An angle-dependent inverse-square term in three dimensions

(a) In polar coordinates in three dimensions, let K = −∇² − 1/r + V(θ)/r² with V = 1 + (1/2) cos²θ − (1/4) cos⁴θ (ħ²/2m = 1). Decide whether K is bounded below, and if so enclose its lowest energy E₀.
(b) As in (a), with V = 2 + (1/2) cos²θ − 2 cos⁴θ.
(c) As in (a), with V = 4 + (1/2) cos²θ − 9 cos⁴θ.

Bounds are rounded outwards (lower ones down, upper ones up). Gaps and percentages come from the rounded numbers as printed.

(a) Let Λ be the lowest level of the angular operator H = L² + V. The radial problem has Λ/r², so by Hardy's inequality K is bounded below if Λ > −1/4, and not if Λ < −1/4. The ground state of H has no node, so work among functions of θ alone. The angular Laplacian is Δψ = ψ″ + ψ′ cot θ, with weight sin θ. With c = cos θ ∈ [−1, 1], V = −c⁴/4 + c²/2 + 1.

For real W(θ), integrating ‖ψ′ + Wψ‖² by parts gives H = A†A + U, with A = d/dθ + W and U = V + div W − W², where div W = W′ + W cot θ. As A†A ≥ 0, Λ ≥ inf U, and a number lies under U if the difference can be written with no negative term. With W = (bc³ + ac) sin θ, U = b²c⁸ + (2ab − b²)c⁶ + (a² − 2ab + 5b − 1/4)c⁴ + (−a² + 3a − 3b + 1/2)c² + 1 − a, and inf U is largest near a = −0.116 and b = 0.0481. For W = (c³/20 − 7c/60) sin θ,
  div W = c⁴/4 − c²/2 + 7/60 and W² = −c⁸/400 + 17c⁶/1200 − 91c⁴/3600 + 49c²/3600
  U = c⁸/400 − 17c⁶/1200 + 91c⁴/3600 − 49c²/3600 + 67/60
  U − 557/500 = (1/400)(c⁴ − 17c²/6 + 1)² + c⁴/4800 + c²/1800 + 1/6000 ≥ 0
so Λ ≥ 557/500 = 1.114.

Take ψ = 1 − c²/20, so that ψ′ = (c/10) sin θ. Averaging over the normalized measure, ⟨cⁿ⁺²⟩/⟨cⁿ⟩ = (n + 1)/(n + 3) and odd moments vanish, so ⟨c²⟩ = 1/3, ⟨c⁴⟩ = 1/5, ⟨c⁶⟩ = 1/7 and ⟨c⁸⟩ = 1/9. Then
  norm = ⟨c⁴/400 − c²/10 + 1⟩ = 1/2000 − 1/30 + 1 = 5803/6000
  kinetic = ⟨−c⁴/100 + c²/100⟩ = −1/500 + 1/300 = 1/750
  potential = ⟨−c⁸/1600 + 21c⁶/800 − 119c⁴/400 + 2c²/5 + 1⟩ = −1/14400 + 3/800 − 119/2000 + 2/15 + 1 = 77581/72000
and Λ ≤ (1/750 + 77581/72000)/(5803/6000) = 77677/69636 < 1.115472.

So K is bounded below. Its Friedrichs extension has E₀ = −1/(1 + 2√(Λ + 1/4))², which increases with Λ: E₀ ≥ −1/(1 + 2√(341/250))² > −0.089867 and E₀ ≤ −1/(1 + 2√(47543/34818))² < −0.089798.

So −0.089867 ≤ E₀ ≤ −0.089798, a gap of 0.077% of the binding energy. Numerically (uncertified) E₀ ≈ −0.0897999. On the same scale the lower bound misses it by 0.075%, and the upper by 0.0021%.

(b) With c = cos θ ∈ [−1, 1], V = −2c⁴ + c²/2 + 2.

With W = (bc³ + ac) sin θ, U = b²c⁸ + (2ab − b²)c⁶ + (a² − 2ab + 5b − 2)c⁴ + (−a² + 3a − 3b + 1/2)c² + 2 − a, and inf U is largest near a = 0.266 and b = 0.375. For W = (11c³/30 + 4c/15) sin θ,
  div W = 11c⁴/6 − 3c²/10 − 4/15 and W² = −121c⁸/900 − 11c⁶/180 + 28c⁴/225 + 16c²/225
  U = 121c⁸/900 + 11c⁶/180 − 131c⁴/450 + 29c²/225 + 26/15
  U − 26/15 = c²(c² − 2/3)²(121c²/900 + 13427/118800) + (1681/13200)c²(c² − 290/369)² ≥ 0
so Λ ≥ 26/15 > 1.733333.

Take ψ = 1 + c²/5, so that ψ′ = −(2c/5) sin θ. Averaging over the normalized measure, ⟨cⁿ⁺²⟩/⟨cⁿ⟩ = (n + 1)/(n + 3) and odd moments vanish, so ⟨c²⟩ = 1/3, ⟨c⁴⟩ = 1/5, ⟨c⁶⟩ = 1/7 and ⟨c⁸⟩ = 1/9. Then
  norm = ⟨c⁴/25 + 2c²/5 + 1⟩ = 1/125 + 2/15 + 1 = 428/375
  kinetic = ⟨−4c⁴/25 + 4c²/25⟩ = −4/125 + 4/75 = 8/375
  potential = ⟨−2c⁸/25 − 39c⁶/50 − 43c⁴/25 + 13c²/10 + 2⟩ = −2/225 − 39/350 − 43/125 + 13/30 + 2 = 15506/7875
and Λ ≤ (8/375 + 15506/7875)/(428/375) = 7837/4494 < 1.743881.

So K is bounded below. Its Friedrichs extension has E₀ = −1/(1 + 2√(Λ + 1/4))², which increases with Λ: E₀ ≥ −1/(1 + 2√(119/60))² > −0.068651 and E₀ ≤ −1/(1 + 2√(17921/8988))² < −0.068382.

So −0.068651 ≤ E₀ ≤ −0.068382, a gap of 0.39% of the binding energy. Numerically (uncertified) E₀ ≈ −0.0684319. On the same scale the lower bound misses it by 0.32%, and the upper by 0.073%.

(c) With c = cos θ ∈ [−1, 1], V = −9c⁴ + c²/2 + 4.

With W = (bc³ + ac) sin θ, U = b²c⁸ + (2ab − b²)c⁶ + (a² − 2ab + 5b − 9)c⁴ + (−a² + 3a − 3b + 1/2)c² + 4 − a, and inf U is largest near a = 2.72 and b = 0.195. For W = (3c³/16 + 109c/40) sin θ,
  div W = 15c⁴/16 + 609c²/80 − 109/40 and W² = −9c⁸/256 − 1263c⁶/1280 − 5123c⁴/800 + 11881c²/1600
  U = 9c⁸/256 + 1263c⁶/1280 − 1327c⁴/800 + 1099c²/1600 + 51/40
  U − 51/40 = c²(c² − 2/3)²(9c²/256 + 7737/25600) + (18723/25600)c²(c² − 206/237)² ≥ 0
so Λ ≥ 51/40 = 1.275.

Take ψ = 1 + 3c²/4 + 9c⁴/4, so that ψ′ = (−9c³ − 3c/2) sin θ. Averaging over the normalized measure, ⟨cⁿ⁺²⟩/⟨cⁿ⟩ = (n + 1)/(n + 3) and odd moments vanish, so ⟨c²⟩ = 1/3, ⟨c⁴⟩ = 1/5, ⟨c⁶⟩ = 1/7, ⟨c⁸⟩ = 1/9, ⟨c¹⁰⟩ = 1/11 and ⟨c¹²⟩ = 1/13. Then
  norm = ⟨81c⁸/16 + 27c⁶/8 + 81c⁴/16 + 3c²/2 + 1⟩ = 9/16 + 27/56 + 81/80 + 1/2 + 1 = 249/70
  kinetic = ⟨−81c⁸ + 54c⁶ + 99c⁴/4 + 9c²/4⟩ = −9 + 54/7 + 99/20 + 3/4 = 309/70
  potential = ⟨−729c¹²/16 − 891c¹⁰/32 − 189c⁸/8 + 81c⁶/32 + 12c⁴ + 13c²/2 + 4⟩ = −729/208 − 81/32 − 21/8 + 81/224 + 12/5 + 13/6 + 4 = 1459/5460
and Λ ≤ (309/70 + 1459/5460)/(249/70) = 25561/19422 < 1.31609.

So K is bounded below. Its Friedrichs extension has E₀ = −1/(1 + 2√(Λ + 1/4))², which increases with Λ: E₀ ≥ −1/(1 + 2√(61/40))² > −0.08306 and E₀ ≤ −1/(1 + 2√(60833/38844))² < −0.08149.

So −0.08306 ≤ E₀ ≤ −0.08149, a gap of 1.9% of the binding energy. Numerically (uncertified) E₀ ≈ −0.081746. On the same scale the lower bound misses it by 1.6%, and the upper by 0.31%.